Relaxation rate of a birth–death process with stimulated and spontaneous emission

A count n = 0, 1, 2, … rises by one at rate b(n) = 0.2n(n − 1) + 6(n + 1) (pairwise autocatalysis + stimulated and spontaneous emission) and falls by one at rate d(n) = 2n(n − 1) + min(n, 6) (pairwise competition + service). Bound the generator's gap Δ, with no cut-off on n.

Bounds are rounded outwards (lower ones down, upper ones up), and the constant B in Hardy's inequality is rounded up. Percentages come from the printed bounds.

For any observable f, the differences f(n+1) − f(n) decay under a tridiagonal matrix whose row n is −d(n), a(n) = b(n) + d(n+1), −b(n+1). Constants drop out, so its lowest level is Δ. A positive trial vector with successive ratios v(n) gives Chen's Barta-type bound Δ ≥ inf κ(n), κ = a(n) − d(n)/v(n−1) − b(n+1)v(n).
With v = 1, κ = 3.6n − 6 for n ≥ 6, and runs −5, −1.4, 2.2, 5.8, 9.4, 13, …. Its least value is at n = 0, and gives no bound.

From π(n+1)/π(n) = b(n)/d(n+1), the equilibrium π runs 0.015, 0.088, 0.177, 0.217, 0.195, 0.141, 0.085, 0.045, 0.022, 0.0094, 0.0038, …, with median 4. Hardy's inequality gives Δ ≥ 1/(4B), where B is the largest product of a tail's probability and the resistance Σ1/(πb) between it and the median. From the unrounded π, the largest on each side are 0.01473 × 12.75 for n ≤ 0 and 0.1676 × 0.3361 for n ≥ 6. So Δ ≥ 1/(4 × 0.188) ≥ 1.32.

To force κ ≥ x, take p(n) = b(n+1)v(n) from the pivots p(n) = a(n) − x − b(n)d(n)/p(n−1):
n | b | d | a | p at x = 4.9, rounded down | at 5, up
0 | 6 | 0 | 7 | 2.1 | 2
1 | 12 | 1 | 18 | 7.38 | 7
2 | 18.4 | 6 | 33.4 | 13.5 | 12.7
3 | 25.2 | 15 | 53.2 | 20.3 | 18.5
4 | 32.4 | 28 | 77.4 | 27.8 | 23.4
5 | 40 | 45 | 106 | 36.3 | 24.1
6 | 48 | 66 | 138 | 45.8 | 1.55
7 | 56.4 | 90 | 174.4 | 58.6 | −3105
8 | 65.2 | 118 | 215.2 | 79 | –
9 | 74.4 | 150 | 260.4 | – | –
As p(8) ≥ b(9), continue with v = 1. Then κ(9 + j) − 4.9 ≥ 3.6j + 21.5 ≥ 0, so Δ ≥ 4.9. The pivot −3105 shows that a finite block has a level at or below 5, so Δ ≤ 5.

The same two tests, with x optimized:
pivots kept | tail v | Δ ≥ | Δ ≤ | width over the best upper bound | seconds
2 | 1 | none | 6.01 | – | 0.03
4 | 1 | 2.98 | 5.34 | 48% | 0.03
6 | 1 | 4.70 | 5.06 | 7.3% | 0.03
9 | 1 | 4.9097 | 4.933 | 0.47% | 0.03
11 | 1 | 4.91681 | 4.9197 | 0.059% | 0.03
13 | 1 | 4.91749 | 4.91779 | 0.0061% | 0.03
15 | 1 | 4.91755 | 4.91758 | <0.001% | 0.03

So 4.91755 ≤ Δ ≤ 4.91758, a width of under 0.001% of the upper bound. Hardy reaches 27% of that bound. The test function n has ⟨b⟩/Var n ≈ 31.1/3.61, about 1.75 times that bound (uncertified).